Ground state of 4 logarithmic charges on the half-line x > −6 beside 2 fixed charges

4 classical unit charges move on the half-line x > −6, with the pair energy −ln|x − x′|. Each also has the energy U(x) = (1/2)x − 5 ln|x + 6| − 5 ln|x|, from a uniform field, a charge 5 fixed at −6 and a charge 5 fixed at 0. Find the lowest energy E₀, and how many charges lie on each side of 0.

Bounds, including the cost of any other n, are rounded outwards (lower ones down, upper ones up). Gaps come from the printed bounds.

With the order fixed, and the number n of charges left of 0, every term is convex, so the energy lies above its tangent plane and a stationary point is that sector's minimum. Following Stieltjes, let y = Π(x − x_i). The force on x_i from the other mobile charges is y″/(2y′), and must equal U′ = 1/2 − 5/(x + 6) − 5/x. So (x² + 6x)y″ + (−x² + 14x + 60)y′ vanishes at all 4 zeros of y, and is a multiple of y. The leading power fixes the factor as −4x + λ, with λ still free.

Moving −4xy to the left leaves a tridiagonal eigenvalue problem for λ:
1 ↦ 4x
x ↦ 3x² + 14x + 60
x² ↦ 2x³ + 30x² + 132x
x³ ↦ x⁴ + 48x³ + 216x²
x⁴ ↦ 68x⁴ + 312x³
The leading minors of λ minus this matrix, by the three-term recursion, are
λ
λ² − 14λ − 240
λ³ − 44λ² − 216λ + 7200
λ⁴ − 92λ³ + 1464λ² + 23616λ − 241920
λ⁵ − 160λ⁴ + 7408λ³ − 62208λ² − 1780416λ + 14204160

The last has 5 real roots. Each gives a y with a different n, as isolating its zeros in interval arithmetic shows, so every sector is covered. Σx and E use the unrounded zeros.
λ | Σx | zeros | n | E, at least
−13.988 | 81.988 | 10.287, 16.168, 23.153, 32.38 | 0 | −96.592685
7.497 | 60.503 | −3.548, 13.287, 20.67, 30.094 | 1 | −91.4000
30.38 | 37.62 | −4.075, −2.813, 17.284, 27.224 | 2 | −81.9176
54.902 | 13.098 | −4.405, −3.397, −2.29, 23.19 | 3 | −68.0772
81.209 | −13.209 | −4.642, −3.792, −2.877, −1.898 | 4 | −49.6180
Each sector attains its E, so −96.592685 ≤ E₀ ≤ −96.592684, with n = 0. Any other n costs at least 5.1 more. For n = 0, y ≈ x⁴ − 81.99x³ + 2385x² − 29069x + 124700.

Cluster bounds, for comparison. Averaging over all subsets of m charges, E is 12/(m(m − 1)) times the mean energy of a subset in the weaker field tU, with t = (m − 1)/3. The same equation gives a subset's minimum. The last column is the gap per pair, relative to the unit coupling.
m | t | best positions | minimum | factor | lower bound | gap
2 | 1/3 | 12.252, 28.733 | −16.49754 | 6 | −98.986 | 40%
3 | 2/3 | 10.961, 19.469, 31.057 | −48.69525 | 2 | −97.391 | 13%